A Schur complement for hard-core bosons on a graph of six sites and nine bonds

The bonds ⟨ij⟩ are 1–2, 1–3, 1–4, 2–3, 2–4, 3–4, 4–5, 4–6, 5–6. N bosons, at most one to a site, have H = Σ [V nᵢnⱼ − t(bᵢ†bⱼ + bⱼ†bᵢ)]. Enclose the lowest eigenvalue E₀ for
  (a) N = 2; t = 1; V = 8
  (b) N = 2; t = 2; V = 1
  (c) N = 2; t = 1 on 1–2, 1–3, 2–3, 5–6 and 2 elsewhere; V = 8 on 4–5, 4–6, 4 on 1–2, 1–3, 2–3 and −4 elsewhere

Bounds, including intermediate ones, are rounded outwards (lower ones down, upper ones up). Percentages come from the rounded numbers as printed.

(a) No off-diagonal element is positive, so by Perron–Frobenius some ground state is nonnegative and has every symmetry. Up to the site permutations (1 2 3), (1 2) and (5 6), the amplitudes (with their weights) are ψ₁ on 110000 (3), ψ₂ on 100100 (3), ψ₃ on 100010 (6), ψ₄ on 000110 (2), ψ₅ on 000011 (1). The weight w counts the configurations that share an amplitude. H is symmetric for the squared norm Σ wψ², and ⟨H⟩ = Σ wψ(Hψ)/Σ wψ². On the amplitudes, H acts as
  (Hψ)₁ = 6ψ₁ − 2ψ₂
  (Hψ)₂ = −2ψ₁ + 6ψ₂ − 2ψ₃
  (Hψ)₃ = −ψ₂ − 3ψ₃ − ψ₄
  (Hψ)₄ = −3ψ₃ + 7ψ₄ − ψ₅
  (Hψ)₅ = −2ψ₄ + 8ψ₅

Single out ψ₃, which has the lowest diagonal entry. Call its index a, and write Hₐₖ for the coefficient of ψₖ in (Hψ)ₐ. The block Q of the other amplitudes has no positive off-diagonal element. So for any positive vector u, it exceeds the diagonal matrix of the ratios dₖ = (Qu)ₖ/uₖ by a sum of squares. Eliminating those amplitudes then proves H ≥ E, if E is below every dₖ and Σₖ HₐₖHₖₐ/(dₖ − E) ≤ Hₐₐ − E. With u = (1, …, 1) the ratios are 4, 4, 6, 6, and E = −3.58 passes:
  2/(4 + 3.58) + 3/(6 + 3.58) ≤ 0.5771 ≤ −3 + 3.58 = 0.58.

With u = (1, 3, 4, 1) the ratios are 0, 16/3, 27/4, 0, and E = −3.52 passes:
  2/(16/3 + 3.52) + 3/(27/4 + 3.52) ≤ 0.5181 ≤ −3 + 3.52 = 0.52.

For an upper bound, ψ = (1, 3, 14, 4, 1) has Hψ = (0, −12, −49, −15, 0) and ⟨H⟩ = (−108 − 4116 − 120)/(3 + 27 + 1176 + 32 + 1) = −1448/413 ≤ −3.5060. Second-order perturbation theory, Hₐₐ − Σₖ HₐₖHₖₐ/(Hₖₖ − Hₐₐ), gives −3 − 2/9 − 3/10 ≈ −3.522, provably too low.

Hence −3.52 ≤ E₀ ≤ −3.5060, a gap of 0.40% of the trial energy's depth below the best unsymmetrized configuration (at 0). Numerically (uncertified) E₀ ≈ −3.5103, so the lower bound has 69% of the slack.

(b) Now
  (Hψ)₁ = −3ψ₁ − 4ψ₂
  (Hψ)₂ = −4ψ₁ − 3ψ₂ − 4ψ₃
  (Hψ)₃ = −2ψ₂ − 6ψ₃ − 2ψ₄
  (Hψ)₄ = −6ψ₃ − ψ₄ − 2ψ₅
  (Hψ)₅ = −4ψ₄ + ψ₅

Single out ψ₃. With u = (1, …, 1) the ratios are −7, −7, −3, −3, and E = −10.22 passes:
  8/(−7 + 10.22) + 12/(−3 + 10.22) ≤ 4.1466 ≤ −6 + 10.22 = 4.22.

With u = (7, 11, 9, 4) the ratios are −65/7, −61/11, −17/9, −8, and E = −9.56 passes:
  8/(−61/11 + 9.56) + 12/(−17/9 + 9.56) ≤ 3.5571 ≤ −6 + 9.56 = 3.56.

For an upper bound, ψ = (4, 6, 6, 5, 2) has Hψ = (−36, −58, −58, −45, −18) and ⟨H⟩ = (−432 − 1044 − 2088 − 450 − 36)/(48 + 108 + 216 + 50 + 4) = −675/71 ≤ −9.5070. Second-order perturbation theory gives −6 − 8/3 − 12/5 ≈ −11.067, provably too low.

Hence −9.56 ≤ E₀ ≤ −9.5070, a gap of 0.56% of the trial energy's depth below the best unsymmetrized configuration (at 0). Numerically E₀ ≈ −9.5168, so the lower bound has 82% of the slack.

(c) Now
  (Hψ)₁ = 2ψ₁ − 4ψ₂
  (Hψ)₂ = −4ψ₁ − 6ψ₂ − 4ψ₃
  (Hψ)₃ = −2ψ₂ − 3ψ₃ − 2ψ₄
  (Hψ)₄ = −6ψ₃ + 7ψ₄ − 2ψ₅
  (Hψ)₅ = −4ψ₄ − 4ψ₅

Single out ψ₂. With u = (1, …, 1) the ratios are 2, −5, −1, −8, and E = −9.29 passes:
  16/(2 + 9.29) + 8/(−5 + 9.29) ≤ 3.2820 ≤ −6 + 9.29 = 3.29.

With u = (2, 2, 1, 1) the ratios are 2, −4, −7, −8, and E = −9.04 passes:
  16/(2 + 9.04) + 8/(−4 + 9.04) ≤ 3.0366 ≤ −6 + 9.04 = 3.04.

For an upper bound, ψ = (5, 13, 5, 2, 2) has Hψ = (−42, −118, −45, −20, −16) and ⟨H⟩ = (−630 − 4602 − 1350 − 80 − 32)/(75 + 507 + 150 + 8 + 4) = −3347/372 ≤ −8.9973. Second-order perturbation theory gives −6 − 2 − 8/3 ≈ −10.667, provably too low.

Hence −9.04 ≤ E₀ ≤ −8.9973, a gap of 0.85% of the trial energy's depth below the best unsymmetrized configuration (at −4). Numerically E₀ ≈ −9.0020, so the lower bound has 89% of the slack.